Weighted cluster bounds for the t–J model on a chain with pentagons and four sites per cell at n = 1/4

Spin-½ electrons move on an infinite one-dimensional lattice with sites A, B, C and D in each cell, and the operators c are projected so that no site is doubly occupied. Each cell's bonds, with the far end's cell offset in brackets, are of four types:
  α: A–B, A–D(1)
  β: A–C
  γ: B–D
  δ: D–B(1)
Coordination numbers are 3 for A, B and D, and 1 for C.

  H = Σ_bonds [−t T_ij + J(S_i·S_j − (1/4) n_i n_j)],

with T_ij = Σ_σ (c†_iσ c_jσ + h.c.), n_i = n_i↑ + n_i↓ and S_i the spin at i. Here t = −1 and J = 1. There are n = 1/4 electrons per site, or 1 per cell, and e is the ground-state energy per site. How well do clusters of 2 to 10 sites bound e from below?

Bounds are rounded outwards (lower ones down, upper ones up), and levels are rounded down unless marked “about”. Unless stated otherwise, gaps and percentages come from the printed numbers.

Single bonds. Sharing each site's terms equally among its bonds writes H − μ Σ n_i, with μ = −3, as a sum of two-site operators h.
  α, 2 per cell (1 = A, 2 = B): h = T_12 + S_1·S_2 − 0.25 n_1 n_2 + (n_1 + n_2). With N = 0 to 2 electrons the lowest levels are 0, 0 and 1.
  β, 1 per cell (1 = A, 2 = C): h = T_12 + S_1·S_2 − 0.25 n_1 n_2 + n_1 + 3 n_2. The levels are 0, 2 − √2 ≥ 0.5857 and 3.
  γ, 1 per cell (1 = B, 2 = D): the same h as α.
  δ, 1 per cell (1 = D, 2 = B): the same h as α.
A cell has ⟨Σ n_i⟩ = 1, so e ≥ [2 × (0) + 0 + 0 + 0 − 3]/4 = −0.7500.

Upper bounds come from trial states. Uncorrelated sites, filled at random, have energy −5/256. A Fermi sea with one fixed spin direction on each site (a net spin of 0.12 per site) gives e ≤ −0.5319. Matrix-product states of bond dimension 16, 40 and 100 give e ≤ −0.5344, −0.5369 and −0.5377. A gap is the distance from a lower bound to −0.5377, relative to the energy −5/256 + 0.5377 ≈ 0.5182 gained over the uncorrelated sites.

Anderson's clusters. Averaging a ground state over the lattice's symmetries keeps its energy and gives equivalent terms equal means. The equivalent sites are B ~ D. So if a cluster operator h has the same total coefficient, for each type of term, as one cell of H − μ Σ n_i, then 4e − μ = ⟨h⟩, which is at least the lowest level λ of h over all sectors of particle number and Sᶻ. Each bound has its own best μ, and a cluster's means refer to a mixture of the lowest states of h with the right density. Several clusters (I, II, …) may share h, and then their λ add. In equal sharing, each of them counts once for every symmetric copy that it has per cell. The table gives the lower bound on e when each total is shared equally, and when the shares are optimized. Sites are named by position, so B1 is site B of cell 1.
row | sites | shape | bonds | largest sector | equal weights | optimized | gap | seconds
(a) | A0 B0 D0; A0 B0 C0; B0 D0 B1 | path; path; path | 1α 1γ; 1α 1β; 1γ 1δ | 6 | −0.7551 | −0.7004 | 31% | 0.1
(b) | A0 B1 D1 B2; A0 B0 C0 D1 | star; star | 1α 1γ 1δ; 2α 1β | 12 | −0.7464 | −0.6603 | 24% | <0.1
(c) | A0 C0 B1 D1 B2; A0 B0 D0 B1 D1 | tree; 5-ring | 1α 1β 1γ 1δ; 2α 2γ 1δ | 30 | −0.6848 | −0.5906 | 10% | 0.2
(d) | A0 C0 B1 D1 B2; A0 B0 C0 D0 D1 | tree; tree | 1α 1β 1γ 1δ; 2α 1β 1γ | 30 | −0.7117 | −0.6531 | 22% | 0.2
(e) | A0 B0 C0 B1 D1 B2 | tree | 2α 1β 1γ 1δ | 90 | −0.6861 | −0.6438 | 20% | 0.1
(f) | A0 B0 C0 D0 A1 B1 D1 | 5-ring, two dangling sites | 3α 1β 2γ 1δ | 210 | −0.6448 | −0.5906 | 10% | 0.3
(g) | A0 B0 C0 D0 A1 B1 C1 D1 | 5-ring, three dangling sites | 3α 2β 2γ 1δ | 560 | −0.6254 | −0.5871 | 9.5% | 0.5
(h) | A0 A1 B1 C1 D1 A2 B2 D2 | 5-ring, three dangling sites | 4α 1β 2γ 1δ | 560 | −0.6556 | −0.5790 | 8.0% | 0.4
(i) | A0 B0 C0 D0 A1 B1 D1 B2 D2 | two 5-rings, one dangling site | 4α 1β 3γ 2δ | 1680 | −0.5904 | −0.5663 | 5.5% | 2
(j) | A0 D0 A1 B1 C1 D1 A2 B2 D2 | 5-ring, four dangling sites | 4α 1β 2γ 2δ | 1680 | −0.6405 | −0.5700 | 6.2% | 2
(k) | A0 B0 C0 D0 A1 B1 C1 D1 B2 D2 | two 5-rings, two dangling sites | 4α 2β 3γ 2δ | 4200 | −0.5805 | −0.5641 | 5.1% | 7
(l) | A0 D0 A1 B1 C1 D1 A2 B2 D2 B3 | 5-ring, five dangling sites | 4α 1β 2γ 3δ | 4200 | −0.6656 | −0.5661 | 5.5% | 9
With equal weights (e), (h), (j) and (l) each lose to some smaller cluster. Optimized, (h) with 8 sites beats every equal-weight row.

Number the sites as listed, from 1. Row (b) has bonds α 13, γ 23, δ 34 in I and α 12 14, β 13 in II. Its optimized weights, at μ = −2.03, round to
  h on I = 0.72 T_13 + T_23 + T_34 + 0.19 S_1·S_3 + S_2·S_3 + S_3·S_4 + 0.83 n_1 n_3 − 0.25 n_2 n_3 − 0.25 n_3 n_4 + 0.19 n_1 + 0.52 n_2 + 1.82 n_3 + 0.52 n_4.
  h on II = 1.28(T_12 + T_14)/2 + T_13 + 1.81(S_1·S_2 + S_1·S_4)/2 + S_1·S_3 − 1.33(n_1 n_2 + n_1 n_4)/2 − 0.25 n_1 n_3 + 1.84 n_1 + 1.2(n_2 + n_4)/2 + 2.03 n_3.
With 0, 1, 2, … electrons the lowest levels are about 0.00, −0.606, −0.606, 0.11, 2.36 on I; 0.000, −0.005, −0.007, 0.41, 2.32 on II. The proved minima give e ≥ [−0.6065 − 0.0074 − 2.03]/4 ≥ −0.6610. A separate certificate, not shown, has less rounded coefficients, and its own minima over all particle numbers give −0.6603.

Row (e) has bonds α 12 15, β 13, γ 45, δ 56. Its optimized weights, at μ = −2.16, round to
  h = 0.71 T_12 + 1.29 T_15 + T_13 + T_45 + T_56 + 0.94 S_1·S_2 + 1.06 S_1·S_5 + S_1·S_3 + S_4·S_5 + S_5·S_6 − 0.18 n_1 n_2 − 0.32 n_1 n_5 − 0.25 n_1 n_3 − 0.25 n_4 n_5 − 0.25 n_5 n_6 + 2.16 n_1 + 0.53 n_2 + 0.71 n_4 + 2.36 n_5 + 0.72 n_6 + 2.16 n_3.
The levels are about 0.00, −0.415, −0.415, 0.08, 0.96, 2.86, 5.24. The proved minimum gives e ≥ [−0.4155 − 2.16]/4 ≥ −0.6439. A separate certificate with less rounded coefficients gives −0.6438.

Row (h) has bonds α 15 23 28 67, β 24, γ 35 78, δ 57. In its certificate, at μ = −1.8, h is the sum over rows of the coefficient times the average of the operators.
operators | equal share | mean at equal shares (uncertified) | optimized coefficient, rounded
T_ij on α bonds, total 2:
  T_15, T_67 | 1/2 | −0.38 | 0.63
  T_23, T_28 | 1/2 | −0.54 | 1.37
S_i·S_j on α bonds, total 2:
  S_1·S_5, S_6·S_7 | 1/2 | −0.01 | −0.39
  S_2·S_3, S_2·S_8 | 1/2 | 0.01 | 2.39
n_i n_j on α bonds, total −0.5:
  n_1 n_5, n_6 n_7 | 1/2 | 0.01 | −0.03
  n_2 n_3, n_2 n_8 | 1/2 | 0.04 | −0.47
n_i on A, total 1.8:
  n_1, n_6 | 2/3 | 0.11 | 0.11
  n_2 | 1/3 | 0.60 | 1.69
n_i on B and D, total 3.6:
  n_3, n_8 | 1/2 | 0.18 | 1.45
  n_5, n_7 | 1/2 | 0.41 | 2.15
The terms that leave no choice add T_24 + (T_35 + T_78)/2 + T_57 + S_2·S_4 − 0.25 n_2 n_4 + (S_3·S_5 + S_7·S_8)/2 − 0.25(n_3 n_5 + n_7 n_8)/2 + S_5·S_7 − 0.25 n_5 n_7 + 1.8 n_4.
The levels are about 0.00, −0.38, −0.516, −0.515, −0.41, −0.16, 0.43, 1.87, 3.72. The proved minimum gives e ≥ [−0.5162 − 1.8]/4 ≥ −0.5791. A separate certificate with less rounded coefficients gives −0.5790. Equal weights let ⟨n_2⟩ exceed ⟨n_1⟩ by 0.49, and the optimum brings both to about 0.29.

Reweighting (h) gains 0.0766, or 65% of its gap at equal weights. By the unrounded bounds of separate runs, reweighting only n_i gives 90% of that gain, only T_ij gives 8%, only n_i n_j gives 3% and only S_i·S_j gives 1%. Reweighting all but n_i gives 14%, all but T_ij gives 98%, all but n_i n_j gives over 99% and all but S_i·S_j gives 92%.

The gap 0.0413 of (h) splits among the terms of H by the difference of their uncertified means:
term | coefficient per site | mean in the bound | in the best trial state | part of the gap
T_ij on α bonds | 0.5 | −0.5283 | −0.4678 | 0.0303
T_ij on β bonds | 0.25 | −0.2959 | −0.2773 | 0.0047
T_ij on γ bonds | 0.25 | −0.3927 | −0.4002 | −0.0019
T_ij on δ bonds | 0.25 | −0.5355 | −0.4406 | 0.0237
S_i·S_j on α bonds | 0.5 | −0.0026 | −0.0140 | −0.0057
n_i n_j on α bonds | −0.125 | 0.0235 | 0.0449 | −0.0027
S_i·S_j on δ bonds | 0.25 | 0.0019 | −0.0166 | −0.0046
n_i n_j on δ bonds | −0.0625 | 0.0309 | 0.0591 | −0.0018
Four smaller terms, not listed, make up −0.0008. These approximate parts add up to 0.0412.

Result: −0.5641 ≤ e ≤ −0.5377, a gap of 5.1%. The lower bound comes from row (k), by a separate certificate that is not shown. The best mean-field energy found, −0.5319, is too high by 0.0058 to 0.0322.